Onsager's lower bound for Th⁵⁷⁺

Th⁵⁷⁺ (arsenic-like thorium) has 33 electrons and a fixed nucleus, with H = Σᵢ(−½∇ᵢ² − 90/rᵢ) + W (continuum, nonrelativistic, atomic units), where W sums 1/rᵢⱼ over 528 pairs. Bound its lowest energy E by replacing W with a one-electron potential.

Bounds are rounded outwards (lower ones down, upper ones up). Gaps and percentages come from the printed numbers.

The Hartree–Fock determinant [Ar] 3d¹⁰ 4s² 4p³ ⁴S° gives E ≤ −21771. Its repulsion, 3511, is a spherical Hartree energy of 3801 less X = 290 for exchange and self-interaction. Dropping W leaves hydrogenic shells with 2, 8, 18 and 5 electrons, so E ≥ −90²(2/2 + 8/8 + 18/18 + 5/32) ≥ −25566.

Smear each electron into a unit cloud ∝ exp(−|x − xᵢ|²/s²). By Newton's theorem two clouds repel by at most 1/rᵢⱼ, and the 33 clouds minus any screening charge σ have positive Coulomb energy, a square that we drop. If σ is a sum of Gaussians with charges q and radii a,

W ≥ Σᵢu(rᵢ) − D,  u(r) = Σq erf(r/√(a² + s²))/r − 1/(√(2π)s),  D = ΣΣqq′/√(π(a² + a′²)).

The electrons are now independent, so E is at least the sum of the 33 lowest levels of −½∇² − 90/r + u, less D. One Gaussian, with q = 29.2, a = 0.1 and s = 0.035, makes u = 29.2 erf(r/√0.011225)/r − 1/(0.035√(2π)) and D = 29.2²/(0.1√(2π)) ≤ 3401.55. Sturm counts bound the levels from below, per electron: 1s² −3753.76, 2s² −753.23, 2p⁶ −742.83, 3s² −278.60, 3p⁶ −269.59, 3d¹⁰ −248.52, 4s² −150.60, 4p³ −146.66, so E ≥ −18872.08 − 3401.55 ≥ −22274.

Mean radii run from 0.017 to 0.33, so let each electron take, at each r, the allowed s that makes u largest. Each row refits the parameters (the first four rows start from the later ones), and its gap is measured from −21771.

Gaussians in σ | total charge | allowed widths | E ≥ | gap | gap/X | seconds
1 | 29.2 | 0.035 | −22274 | 503 | 1.73 | 0.7
4 | 32.9 | 0.031 | −22203 | 432 | 1.49 | 0.5
4 | 32.95 | 0.02, 0.051 | −22100 | 329 | 1.13 | 0.8
4 | 32.9 | 0.018, 0.036, 0.073 | −22075 | 304 | 1.05 | 0.7
1 | 28.7 | all | −22175 | 404 | 1.39 | 0.3
2 | 31.5 | all | −22053 | 282 | 0.972 | 0.6
3 | 32.6 | all | −22044 | 273 | 0.941 | 1
4 | 32.9 | all | −22042 | 271 | 0.934 | 2

Of the first row's gap, more Gaussians alone remove 14%, free widths alone 20%, and both 46%.

With the single width 0.031, (q, a) = (1, 0.033), (5.8, 0.048), (18.3, 0.12), (7.8, 0.25) gives D ≤ 3523.31 and, per electron, the lower bounds 1s² −3728.61, 2s² −748.04, 2p⁶ −733.85, 3s² −274.39, 3p⁶ −265.80, 3d¹⁰ −247.21, 4s² −143.80, 4p³ −139.81, so E ≥ −18679.11 − 3523.31 ≥ −22203.

The last row's (q, a) = (1.6, 0.016), (5.9, 0.045), (17.2, 0.12), (8.2, 0.26) gives D ≤ 3651.64 (the unrounded sum of self-energies near 63.8, 309, 984, 103 and cross terms near 223, 257, 56.8, 893, 207, 556). At a few radii, with one term for each Gaussian and the smeared electron's self-energy last, adding the terms as rounded:

r | best s | u(r) | screened charge 90 − ru
0.01 | 0.012 | 83 + 141 + 161 + 36 − 33 = 388 | 86.1
0.02 | 0.014 | 65 + 133 + 159 + 35 − 28 = 364 | 82.7
0.05 | 0.023 | 31.6 + 98.9 + 150.4 + 35.0 − 17.3 = 298.6 | 75.1
0.1 | 0.038 | 16.0 + 58.0 + 127.1 + 33.6 − 10.5 = 224.2 | 67.6
0.2 | 0.069 | 8.0 + 29.5 + 82.5 + 29.0 − 5.8 = 143.2 | 61.4
0.5 | 0.20 | 3.20 + 11.79 + 34.32 + 15.89 − 1.99 = 63.21 | 58.4

Its lowest levels, beside those of the bare nucleus:

subshell | electrons | −90²/2n² | level ≥ | running sum
1s | 2 | −4050 | −3678.71 | −7357.42
2s | 2 | −1013 | −739.73 | −8836.88
2p | 6 | −1013 | −721.42 | −13165.40
3s | 2 | −450 | −270.05 | −13705.50
3p | 6 | −450 | −261.29 | −15273.24
3d | 10 | −450 | −244.94 | −17722.64
4s | 2 | −253 | −135.83 | −17994.30
4p | 3 | −253 | −131.82 | −18389.76

So E ≥ −18389.76 − 3651.64 ≥ −22042, and the gap of 271 is 1.2% of the upper bound's size and 7.7% of the repulsion. Deleting each Gaussian in turn, without refitting, costs 58, 331, 1028 and 104.

Evaluating each step in the determinant splits the gap (uncertified):

source | first row | last row
smearing | 246.5 | 120.1
square: clouds about their mean | 185.3 | 148.2
square: that mean minus σ | 64.4 | 0.2
the rest: orbital relaxation, mesh and rounding | 6.8 | 2.5

The hole energy, u minus the potential of σ, stands in for exchange. Per electron:

orbital | ⟨r⟩ | s there | exchange | hole energy | ratio
1s | 0.017 | 0.013 | −31.7 | −48.0 | 1.5
2s | 0.070 | 0.029 | −13.0 | −22.6 | 1.7
2p | 0.059 | 0.026 | −12.9 | −25.2 | 2.0
3s | 0.17 | 0.058 | −6.37 | −11.6 | 1.8
3p | 0.16 | 0.055 | −6.21 | −12.3 | 2.0
3d | 0.14 | 0.049 | −6.02 | −13.1 | 2.2
4s | 0.33 | 0.12 | −2.51 | −5.80 | 2.3
4p | 0.33 | 0.12 | −2.64 | −6.01 | 2.3

Summed over the determinant's electrons, hole energies overshoot exchange by 33, 93, 118 and 17 in shells n = 1, 2, 3 and 4. The gap is 2.1 times the 4p orbital's binding energy, 130.